Barta's bound for the Heisenberg model on a ring of 20 with third-neighbour bonds

For 20 spins 1/2, H = Σ Sᵢ·Sⱼ over 40 bonds: the path 1–2–…–20, 1–4, 1–18, 1–20, 2–5, 2–19, 3–6, 3–20, 4–7, 5–8, 6–9, 7–10, 8–11, 9–12, 10–13, 11–14, 12–15, 13–16, 14–17, 15–18, 16–19, 17–20. Bound the lowest energy E with total Sᶻ = 0, and the step from E to the lowest energy with Sᶻ = 1.

Bounds are rounded outwards (lower ones down, upper ones up) unless marked “about”. Errors and the step's range come from the printed bounds.

Rotating the sublattice {1,3,5,7,9,11,13,15,17,19} by π about z (Marshall) makes every exchange element −1/2, so E ≥ min Hψ/ψ for any ψ > 0 on the 184,756 configurations with 10 spins down. By Lieb–Mattis the ground state has spin (10 − 10)/2 = 0, so E is its energy. If a counts antiparallel bonds, ψ = 1 has Hψ/ψ = 10 − a. As a is at most 40 and averages 40×2×10×10/(20×19) = 400/19, −30 ≤ E ≤ −11.052.

Take ψ = tᵃ with t = 1.24. Exchanging an antiparallel bond's spins adds −½t^(the change in a) to the diagonal energy. The worst configuration at each a:
a | configurations | down spins of the worst | Hψ/ψ
40 | 2 | {1,3,5,7,9,11,13,15,17,19} | −10 − ½(40t⁻⁶) ≥ −15.502
34 | 80 | {1,2,4,6,8,10,12,14,16,18} | −7 − ½(t⁶ + 5t⁻² + 8t⁻⁴ + 20t⁻⁶) ≥ −14.887
32 | 300 | {1,2,4,6,8,10,12,14,16,17} | −6 − ½(4t² + 2 + 4t⁻² + 8t⁻⁴ + 14t⁻⁶) ≥ −14.994
30 | 840 | {1,2,3,6,8,10,12,14,16,17} | −5 − ½(3t² + 6 + 5t⁻² + 8t⁻⁴ + 8t⁻⁶) ≥ −14.725
28 | 3940 | {1,2,3,7,8,10,12,14,16,17} | −4 − ½(4t² + 6 + 8t⁻² + 8t⁻⁴ + 2t⁻⁶) ≥ −14.644
26 | 10,720 | {1,2,4,5,8,10,12,14,16,17} | −3 − ½(t⁶ + 7t² + 2 + 4t⁻² + 8t⁻⁴ + 4t⁻⁶) ≥ −14.743
24 | 26,810 | {1,2,4,5,9,10,12,14,16,17} | −2 − ½(12t² + 2 + 6t⁻² + 4t⁻⁴) ≥ −15.023
22 | 49,080 | {1,2,3,6,7,10,11,14,15,16} | −1 − ½(12t² + 8 + 2t⁻²) ≥ −14.876
20 | 50,544 | {1,2,5,6,9,10,13,14,17,18} | −½(20t²) ≥ −15.376
18 | 29,240 | {1,2,4,5,7,10,13,14,16,17} | 1 − ½(t⁶ + 2t⁴ + 15t²) ≥ −14.714
16 | 9800 | {1…5,11…15} | 2 − ½(4t⁶ + 12t²) ≥ −14.497
14 | 2640 | {1,2,4,5,7,8,10,11,13,14} | 3 − ½(12t⁴ + 2t²) ≥ −12.723
12 | 620 | {1…6,8,9,11,12} | 4 − ½(t⁶ + 6t⁴ + 5t²) ≥ −8.755
10 | 120 | {1…8,10,11} | 5 − ½(t⁶ + 5t⁴ + 3t² + 1) ≥ −5.535
8 | 20 | {1…10} | 6 − ½(2t⁶ + 4t⁴ + 2t²) ≥ −3.902
So E ≥ −15.502. Raising t worsens the row a = 20, and lowering it a = 40. Numerically, those values of a hold 2.5% and 10% of the true state's weight.

For comparison, H is the sum of the stars of 4 bonds around {1,3,5,7,9,11,13,15,17,19}, with the minima −(4 + 2)/4, so E ≥ −10×1.5 = −15.

The eigenvector certifies −13.99090 ≤ E ≤ −13.99089. Barta's and Rayleigh's bounds, each optimized, with parameters counted after symmetry and errors relative to that upper end:
  tᵃ (1 parameter, 0.7 s): −15.437 (10%) and −13.619 (2.7%)
  a factor per bond (2 parameters, 0.7 s): −15.437 (10%) and −13.620 (2.7%)
  + pairs at distance 2 (5 parameters, 0.9 s): −15.175 (8.5%) and −13.771 (1.6%)
  + all pairs (9 parameters, 1 s): −14.645 (4.7%) and −13.857 (0.96%)
Rayleigh's best t is about 1.304, and at its unrounded value Barta's bound is about −18.0.

With 9 spins down, such functions give [−14.232, −13.445]. So by them alone the singlet–triplet gap lies between −14.232 + 13.857 = −0.375 and −13.445 + 14.645 = 1.2, which doesn't even show its sign. That sector's eigenvector certifies [−13.50986, −13.50985], and the two eigenvectors narrow the difference to [0.48103, 0.48105].